Lattice gas on the breathing kagome lattice, with V₁, V₂, V₄, W₁ and W₂

The infinite breathing kagome lattice has sites (0,0), (2,0), (0,2), repeated with periods (5,0) and (0,5), with metric R² = x² + xy + y². Each site has an occupation n = 0 or 1, and H = Σ V nᵢnⱼ + Σ W nᵢnⱼnₖ, counting each pair once, with couplings labelled by symmetry class. W₁ acts on every image of the equilateral triangle (0,0), (2,0), (0,2) (1/3 per site). W₂ acts on every image of the equilateral triangle (0,−3), (−3,0), (0,0) (1/3 per site).

class | R² | example | pairs per site
1 | 4 | (0,0) to (2,0) | 1
2 | 9 | (−3,0) to (0,0) | 1
4 | 25 | (0,0) to (5,0) | 2

Bound the least energy per site E₀ at each density θ from 0 to 1, for (V₁, V₂, V₄, W₁, W₂) = (6, 4, 4, 2, 1), (5, 1, 1, 1, −1), (10, 2, 1, 1, −3), (6, 1, 1, 1, −2) and (6, 3, 2, −3, 1).

With spatial averages θ = ⟨n⟩, P = ⟨nᵢnⱼ⟩ and T = ⟨nᵢnⱼnₖ⟩, the energy per site is E = V₁P₁ + V₂P₂ + 2V₄P₄ + (1/3)W₁T₁ + (1/3)W₂T₂. An inequality that holds in every state of a small cluster can be averaged over all the cluster's symmetry images. That makes it a linear constraint on these moments in any configuration, periodic or not. Below, a, b, c, … are the values on a cluster's sites, in order, and brackets give the classes of their pairs. Coexisting domains of two structures attain the chord between their points (θ, E). Kanamori's method proves a chord to be E₀ by writing E minus the chord as a sum of nonnegative terms.

For (6, 4, 4, 2, 1), E = 6P₁ + 4P₂ + 8P₄ + (2/3)T₁ + (1/3)T₂. A search of periodic cells suggests these structures, with moments (θ, P₁, P₂, P₄, T₁, T₂):
I: the empty lattice; (0, 0, 0, 0, 0, 0); E = 0
II: particles only where x − y ≡ 0, 7, 8 mod 15 (9-site cell); (1/3, 0, 0, 0, 0, 0); E = 0
III: particles only at (−3,0), (0,0), (0,2), (5,2), (−3,5), (5,5), with periods (10,0), (0,10) (12-site cell); (1/2, 1/4, 1/4, 0, 0, 0); E = 5/2
IV: vacancies only where x − y ≡ 0, 7, 8 mod 15 (9-site cell); (2/3, 1/3, 1/3, 1/3, 0, 0); E = 6
V: the full lattice; (1, 1, 1, 1, 1, 1); E = 19

Chord I–II is exact, as E = 6P₁ + 4P₂ + 8P₄ + (2/3)T₁ + (1/3)T₂ ≥ 0.
On the straight row a (−3,0), b (0,0), c (2,0) [bc in class 1; ab in 2; ac in 4], the integer N = a+b+c has ⟨N⟩ = 3θ and ⟨N²⟩ = 3θ + 2P₁ + 2P₂ + 2P₄, so (N−1)(N−2) ≥ 0 gives L₁ = 1 − 3θ + P₁ + P₂ + P₄ ≥ 0.
On the 6-site cluster a (0,0), b (2,0), c (5,0), d (7,0), e (0,5), f (2,5), add these lines, whose means follow the arrows:
  −(a + b + c + d + e + f) → −6θ
  ab + cd + ef → 3P₁
  bc → P₂
  ac + ae + bd + df → 4P₄
Over 2⁶ states the least sum is −2, so L₂ = 2 − 6θ + 3P₁ + P₂ + 4P₄ ≥ 0.
Chord II–III is exact, as E − (15θ − 5) = 3L₁ + L₂ + P₄ + (2/3)T₁ + (1/3)T₂ ≥ 0.
On (0,0), (5,0) [in class 4], L₃ = ⟨(1−a)(1−b)⟩ = 1 − 2θ + P₄ ≥ 0.
On (0,−3), (−3,0), (0,0) [all pairs in class 2; abc in T₂], ⟨a(1−b)(1−c) + b(1−a)(1−c) + c(1−a)(1−b)⟩ = 3θ − 6P₂ + 3T₂, so L₄ = θ − 2P₂ + T₂ ≥ 0.
On a (5,−3), b (0,0), c (2,0), d (5,0), e (7,0), f (0,2), g (5,2), k (0,7), add:
  2k − 2(a + f + g) − 4(b + e) − 5(c + d) → −22θ
  2(bc + de) + cf + dg → 6P₁
  4cd + ac + ad → 6P₂
  3(bd + ce) + af + ag → 8P₄
  bg + ef − (ck + dk) → 0, in a further class 5, with R² = 39
  2be − (bk + ek) → 0, in a further class 6′, with R² = 49
  bcf + deg → 2T₁
  −2acd → −2T₂
Over 2⁸ states the least sum is −8, so L₅ = 4 − 11θ + 3P₁ + 3P₂ + 4P₄ + T₁ − T₂ ≥ 0.
Chord III–IV is exact, as E − (21θ − 8) = 4L₁ + (4/3)L₃ + L₄ + (2/3)L₅ ≥ 0.
On (−3,0), (0,0) [in class 2], L₆ = ⟨(1−a)(1−b)⟩ = 1 − 2θ + P₂ ≥ 0.
On (0,0), (2,0) [in class 1], L₇ = ⟨(1−a)(1−b)⟩ = 1 − 2θ + P₁ ≥ 0.
On (0,0), (2,0), (0,2) [all pairs in class 1; abc in T₁], ⟨a(1−b)(1−c) + b(1−a)(1−c) + c(1−a)(1−b)⟩ = 3θ − 6P₁ + 3T₁, so L₈ = θ − 2P₁ + T₁ ≥ 0.
Chord IV–V is exact, as E − (39θ − 20) = 8L₃ + (1/3)L₄ + (14/3)L₆ + (22/3)L₇ + (2/3)L₈ ≥ 0.

So at chemical potential μ the ground state has θ = 1/3 for 0 < μ < 15, θ = 1/2 for 15 < μ < 21 and θ = 2/3 for 21 < μ < 39. A linear program at fixed θ also bounds E₀, starting from the range that the one-site moment leaves each term alone (Fréchet's inequalities). The table gives its bound at the θ of II, III and IV as larger clusters are admitted, and the worst gap there, relative to the 62/27 by which IV beats a random arrangement with the same θ, which has E = 224/27.

θ | 1/3 | 1/2 | 2/3 | gap
each term alone (Fréchet) | 0 | 0 | 6 | 109%
plus L on ≤ 3 sites | 0 | 13/6 | 6 | 15%
plus L on ≤ 6 sites | 0 | 5/2 | 6 | 0
plus L on ≤ 8 sites | 0 | 5/2 | 6 | 0

For (5, 1, 1, 1, −1), E = 5P₁ + P₂ + 2P₄ + (1/3)T₁ − (1/3)T₂. The candidates are:
I: θ = 0, E = 0
II: θ = 1/3, E = 0
VI: particles only at (0,−3), (5,−3), (−3,0), (0,0), (−3,5), with periods (10,0), (0,10) (12-site cell); (5/12, 1/12, 1/4, 0, 0, 1/4); E = 7/12
VII: particles only where 2x − y ≡ 0, 3, 4, 10, 13, 15, 23, 24, 29 mod 30 (18-site cell); (1/2, 1/6, 1/3, 1/12, 0, 1/3); E = 11/9
VIII: vacancies only at (0,0), (0,2), (5,2), (2,5), (5,5), with periods (10,0), (0,10) (12-site cell); (7/12, 1/4, 5/12, 1/6, 0, 1/4); E = 23/12
IV: θ = 2/3, E = 8/3
V: θ = 1, E = 8

On the sites of L₄, ⟨ab(1−c) + ac(1−b) + bc(1−a)⟩ = 3P₂ − 3T₂, so L₉ = P₂ − T₂ ≥ 0.
Chord I–II is exact, as E = (1/3)L₉ + 5P₁ + (2/3)P₂ + 2P₄ + (1/3)T₁ ≥ 0.
On (0,0), (2,0), (0,2) [all pairs in class 1], (a+b+c−1)(a+b+c−2) ≥ 0 gives L₁₀ = 1 − 3θ + 3P₁ ≥ 0.
On a (0,0), b (2,0), c (5,0), d (7,0), e (0,2), f (5,2), g (0,5), k (2,5), l (0,7), add:
  −2(a + b + c + d + e + f + g + k + l) → −18θ
  ab + ae + be + cd + cf + df + gk + gl + kl → 9P₁
  bc + eg + fk → 3P₂
  ac + ag + bd + dk + el + fl → 6P₄
Over 2⁹ states the least sum is −6, so L₁₁ = 2 − 6θ + 3P₁ + P₂ + 2P₄ ≥ 0.
Chord II–VI is exact, as E − (7θ − 7/3) = (1/3)L₉ + L₁₀ + (2/3)L₁₁ + (2/3)P₄ + (1/3)T₁ ≥ 0.
On a (0,−3), b (−3,0), c (2,0), d (0,2) [cd in 1; ab in 2; bc, da in 4], one of a = b, b ≠ c, c ≠ d, d ≠ a must fail. Their failure rates obey (2θ − 2P₂) + 2(1 − 2θ + 2P₄) + (1 − 2θ + 2P₁) ≥ 1, or L₁₂ = 1 − 2θ + P₁ − P₂ + 2P₄ ≥ 0.
Chord VI–VII is exact, as E − ((23/3)θ − 47/18) = (1/3)L₉ + (7/9)L₁₀ + (5/6)L₁₁ + (1/6)L₁₂ + (1/3)T₁ ≥ 0.
Chord VII–VIII is exact, as E − ((25/3)θ − 53/18) = (1/3)L₅ + (10/9)L₁₀ + (1/6)L₁₁ + (1/6)L₁₂ ≥ 0.
Chord VIII–IV is exact, as E − (9θ − 10/3) = (2/3)L₃ + (1/3)L₅ + (4/3)L₁₀ ≥ 0.
On the sites of L₄, L₁₃ = ⟨(1−a)(1−b)(1−c)⟩ = 1 − 3θ + 3P₂ − T₂ ≥ 0.
Chord IV–V is exact, as E − (16θ − 8) = 2L₃ + (17/3)L₇ + (1/3)L₈ + (1/3)L₁₃ ≥ 0.
So θ = 1/3 for 0 < μ < 7, θ = 5/12 for 7 < μ < 23/3, θ = 1/2 for 23/3 < μ < 25/3, θ = 7/12 for 25/3 < μ < 9 and θ = 2/3 for 9 < μ < 16.

For (10, 2, 1, 1, −3), E = 10P₁ + 2P₂ + 2P₄ + (1/3)T₁ − T₂. The candidates are:
I: θ = 0, E = 0
II: θ = 1/3, E = 0
VII: θ = 1/2, E = 13/6
IV: θ = 2/3, E = 14/3
IX: vacancies only where 2x − y ≡ 0, 3, 14, 19, 20, 28 mod 35 (21-site cell); (5/7, 3/7, 4/7, 3/7, 1/7, 4/7); E = 121/21
V: θ = 1, E = 40/3

Chord I–II is exact, as E = L₉ + 10P₁ + P₂ + 2P₄ + (1/3)T₁ ≥ 0.
Chord II–VII is exact, as E − (13θ − 13/3) = L₉ + (7/3)L₁₀ + L₁₁ + (1/3)T₁ ≥ 0.
On the sites of L₈, L₁₄ = ⟨(1−a)(1−b)(1−c)⟩ = 1 − 3θ + 3P₁ − T₁ ≥ 0.
On a (0,−3), b (−3,0), c (0,0), d (2,0), e (0,2), add:
  −(a + b + c + d + e) → −5θ
  ac + bc → 2P₂
  ae + bd → 2P₄
  cde → T₁
  −abc → −T₂
Over 2⁵ states the least sum is −2, so L₁₅ = 2 − 5θ + 2P₂ + 2P₄ + T₁ − T₂ ≥ 0.
Chord VII–IV is exact, as E − (15θ − 16/3) = (8/3)L₁₀ + (2/3)L₁₄ + L₁₅ ≥ 0.
Chord IV–IX is exact, as E − (23θ − 32/3) = 8L₇ + (2/3)L₁₄ + L₁₅ ≥ 0.
Chord IX–V is exact, as E − ((53/2)θ − 79/6) = 2L₃ + (32/3)L₇ + (1/3)L₈ + (1/2)L₉ + (1/2)L₁₃ ≥ 0.
So θ = 1/3 for 0 < μ < 13, θ = 1/2 for 13 < μ < 15, θ = 2/3 for 15 < μ < 23 and θ = 5/7 for 23 < μ < 53/2. At θ = 1/3 the linear program's bound, with Fréchet's inequalities always kept, drops from 0 to −1/9 without L₉. No other single L matters there.

For (6, 1, 1, 1, −2), E = 6P₁ + P₂ + 2P₄ + (1/3)T₁ − (2/3)T₂. The candidates are:
I: θ = 0, E = 0
II: θ = 1/3, E = 0
VI: θ = 5/12, E = 7/12
VII: θ = 1/2, E = 23/18
X: vacancies only where x − y ≡ 0 mod 3 (9-site cell); (2/3, 1/3, 2/3, 1/3, 0, 2/3); E = 26/9
IX: θ = 5/7, E = 11/3
V: θ = 1, E = 26/3

Chord I–II is exact, as E = (2/3)L₉ + 6P₁ + (1/3)P₂ + 2P₄ + (1/3)T₁ ≥ 0.
Chord II–VI is exact, as E − (7θ − 7/3) = (2/3)L₉ + (5/3)L₁₀ + (1/3)L₁₁ + (4/3)P₄ + (1/3)T₁ ≥ 0.
Chord VI–VII is exact, as E − ((25/3)θ − 26/9) = (2/3)L₉ + (11/9)L₁₀ + (2/3)L₁₁ + (1/3)L₁₂ + (1/3)T₁ ≥ 0.
Chord VII–X is exact, as E − ((29/3)θ − 32/9) = (14/9)L₁₀ + (1/3)L₁₂ + (1/3)L₁₄ + (2/3)L₁₅ ≥ 0.
Chord X–IX is exact, as E − ((49/3)θ − 8) = (4/3)L₃ + 6L₇ + (1/3)L₉ + (1/3)L₁₅ ≥ 0.
Chord IX–V is exact, as E − ((35/2)θ − 53/6) = 2L₃ + (20/3)L₇ + (1/3)L₈ + (1/2)L₉ + (1/6)L₁₃ ≥ 0.
So θ = 1/3 for 0 < μ < 7, θ = 5/12 for 7 < μ < 25/3, θ = 1/2 for 25/3 < μ < 29/3, θ = 2/3 for 29/3 < μ < 49/3 and θ = 5/7 for 49/3 < μ < 35/2. At θ = 2/3 the linear program's bound drops from 26/9 to 17/6 without L₁₅. No other single L matters there.

For (6, 3, 2, −3, 1), E = 6P₁ + 3P₂ + 4P₄ − T₁ + (1/3)T₂. The candidates are:
I: θ = 0, E = 0
II: θ = 1/3, E = 0
XI: particles only at (0,0), (2,0), (0,2), (5,2), (2,5), (5,5), with periods (10,0), (0,10) (12-site cell); (1/2, 1/4, 1/4, 0, 1/4, 1/4); E = 25/12
IV: θ = 2/3, E = 13/3
V: θ = 1, E = 37/3

On the sites of L₈, ⟨ab(1−c) + ac(1−b) + bc(1−a)⟩ = 3P₁ − 3T₁, so L₁₆ = P₁ − T₁ ≥ 0.
Chord I–II is exact, as E = L₁₆ + 5P₁ + 3P₂ + 4P₄ + (1/3)T₂ ≥ 0.
On the sites of L₁₅, add:
  −(c + d + e) → −3θ
  cd + ce + de → 3P₁
  −ab → −P₂
  ae + bd → 2P₄
  −cde → −T₁
  abc → T₂
Over 2⁵ states the least sum is −1, so L₁₇ = 1 − 3θ + 3P₁ − P₂ + 2P₄ − T₁ + T₂ ≥ 0.
Chord II–XI is exact, as E − ((25/2)θ − 25/6) = (10/3)L₁ + (1/2)L₁₄ + (1/6)L₁₆ + (1/3)L₁₇ ≥ 0.
On the sites of L₁₅, add:
  −(a + b + c + d + e) → −5θ
  cd + ce → 2P₁
  ae + bd → 2P₄
  −cde → −T₁
  abc → T₂
Over 2⁵ states the least sum is −2, so L₁₈ = 2 − 5θ + 2P₁ + 2P₄ − T₁ + T₂ ≥ 0.
Chord XI–IV is exact, as E − ((27/2)θ − 14/3) = (17/6)L₁ + (1/6)L₃ + (1/6)L₁₁ + (2/3)L₁₄ + (1/3)L₁₈ ≥ 0.
Chord IV–V is exact, as E − (24θ − 35/3) = 4L₃ + (1/3)L₄ + (11/3)L₆ + 3L₇ + L₁₄ ≥ 0.
So θ = 1/3 for 0 < μ < 25/2, θ = 1/2 for 25/2 < μ < 27/2 and θ = 2/3 for 27/2 < μ < 24.

The searches whose results were kept took 0.9 s.